A lower bound from overlapping impurity models for a C₁₂H₁₂ hydrocarbon with one heptagon in the Hubbard model

The molecule is C₁₂H₁₂, with the SMILES C=C1C=CC(=C)C(=C)C(=C)C1=C. Its 12 carbons, numbered in that order, have one π orbital each, and the 12 bonds are 1–2–3–4–5–6, 7–8, 9–10, 11–12, 2–11, 5–7, 7–9 and 9–11. The Hamiltonian is H = −t Σ hᵢⱼ + U Σ nᵢ↑nᵢ↓, where hᵢⱼ = Σσ (c†ᵢσ cⱼσ + h.c.) hops along a bond. Here t = 1 and U = 1, so energies are in units of t.

We bound E₀, the lowest energy of this finite lattice model with 12 π electrons, by writing H as small impurity models plus free electrons.

Bounds are rounded outwards (lower ones down, upper ones up). Gaps and their percentages come from the printed numbers.

The Hückel levels are −2.337, −1.764, −1.569, −0.694, −0.593, −0.374, 0.396, 0.472, 1, 1.163, 2.061 and 2.238, so 12 free electrons close a shell below a gap of 0.770. The best determinant found gives −11.662 and a Lanczos vector of spin 0 over 853,776 determinants gives E₀ ≤ −11.939. The difference, 0.277, serves as the correlation energy.

Let P be the spin-summed density matrix of free electrons at a temperature τ. For τ = 0.2, the best of seven tried for single atoms, the chemical potential is −0.002 and the occupations, each rounded from its full value, are over 1.99 (×3), 1.94, 1.90, 1.73, 0.24, 0.17, 0.01 (×2) and under 0.01 (×2). In P, atom i is tied to just one other orbital, its bath fᵢ ∝ Σ Pᵢⱼcⱼ over j ≠ i. Since n↑n↓ = 0.5(n − 1)² + 0.5(n − 1), we take from H, for each atom, the two-orbital piece 0.5(nᵢ − 1)² − vΣσ(c†ᵢσfᵢσ + h.c.) + a(nᵢ − 1) + b(Σσ f†ᵢσfᵢσ − 1), with fᵢ normalized. What remains has no interaction, and the lowest energies of all the parts add up to a lower bound, although the fᵢ overlap. A piece's lowest energy is taken over all electron numbers. Below, fᵢ is row i of 100P, rounded and without its smallest entries, for the first of the equivalent atoms; v, a and b are tuned; and the slack is the piece's mean in the symmetry-averaged trial state less its bound.

atoms | fᵢ ∝ | v | a | b | energy ≥ | slack
1, 6 | 75c₂ − 28c₄ − 28c₁₂ + 15c₆ − 8c₉ + 4c₇ + 4c₈ | 0.17 | −0.13 | −0.11 | −0.1722 | 0.037
2, 5 | 75c₁ + 47c₃ + 39c₁₁ − 8c₅ − 8c₁₀ + 4c₈ − 3c₇ | 0.48 | −0.2 | −0.21 | −0.7421 | 0.019
3, 4 | 75c₄ + 47c₂ − 28c₆ − 12c₁₂ − 8c₇ − 4c₉ + 4c₁₀ | 0.3 | −0.16 | −0.18 | −0.4002 | 0.025
7, 11 | 79c₈ + 40c₉ + 39c₅ − 9c₁₂ − 8c₃ + 4c₁ − 3c₂ | 0.52 | −0.16 | −0.18 | −0.8198 | 0.016
8, 12 | 79c₇ − 30c₁₀ − 28c₆ − 12c₄ − 9c₁₁ + 4c₁ + 4c₂ | 0.22 | −0.18 | −0.17 | −0.2561 | 0.025
9 | 78c₁₀ + 40c₇ + 40c₁₁ − 8c₁ − 8c₆ − 4c₃ − 4c₄ | 0.47 | −0.37 | −0.38 | −0.7228 | 0.017
10 | 78c₉ − 30c₈ − 30c₁₂ − 8c₂ − 8c₅ + 4c₃ + 4c₄ | 0.21 | −0.05 | 0 | −0.2397 | 0.027

The 12 pieces add up to at least −5.7433. H's one-body matrix less theirs has eigenvalues e = −1.0525, −0.5201, −0.3620, 0.2416, 0.2417, 0.2430, 0.2448, 0.2461, 0.6441, 0.8284, 1.6335 and 1.7713, and the remainder is Σ e(n − 1) over those orbitals. With 12 electrons Σ e(n − 1) is at least −6.577, so E₀ ≥ −6.577 − 5.7433 = −12.3203. The 12 pieces' slacks add up to 0.288, which is 76% of the 0.3813 between this and the upper bound. The pieces take so much hopping that the gap at the Fermi level shrinks from 0.770 to almost nothing in the remainder.

With P unrounded, τ sets how far the baths reach. A piece can also be a bond with its baths (orthogonalized to it and each other), any one-body terms and tuned shares of U. Each bound is found and verified in about 0.2 s for atoms and 1.5 s for bonds, and gaps are shares of the correlation energy.

τ | neighbours' share of Σ Pᵢⱼ², i ≠ j | E₀ ≥ from 12 atoms | gap | E₀ ≥ from 12 bonds | gap
0.1 | 84% | −12.362 | 153% | −12.007 | 25%
0.2 | 88% | −12.312 | 135% | −12.028 | 32%
0.3 | 92% | −12.331 | 142% | −12.041 | 37%
0.5 | 96% | −12.502 | 203% | −12.039 | 36%
0.7 | 98% | −12.689 | 271% | −12.049 | 40%
1 | 99% | −12.844 | 327% | −12.077 | 50%
2 | 99.9% | −13.001 | 383% | −12.124 | 67%

At τ = 0.1, the 17 connected triples with their baths (up to six orbitals, 34 s) give E₀ ≥ −11.973, a gap of 12%. Without baths, the bounds and gaps are −14.663 (983%) for atoms, −13.546 (580%) for bonds, −12.935 (360%) for triples and −12.224 (103%) for connected sets of four. At best, −11.973 ≤ E₀ ≤ −11.939. At other U, the best of those temperatures give:

U | best determinant | E₀ ≤ | τ | E₀ ≥ from atoms | gap | τ | E₀ ≥ from bonds | gap
0.5 | −13.1622 | −13.2318 | 0.1 | −13.3489 | 168% | 0.1 | −13.2499 | 26%
2 | −8.769 | −9.749 | 0.3 | −10.719 | 99% | 0.7 | −9.971 | 23%
4 | −5.206 | −6.724 | 1 | −8.355 | 107% | 1 | −7.096 | 25%
8 | −2.714 | −3.861 | 2 | −5.399 | 134% | 2 | −4.203 | 30%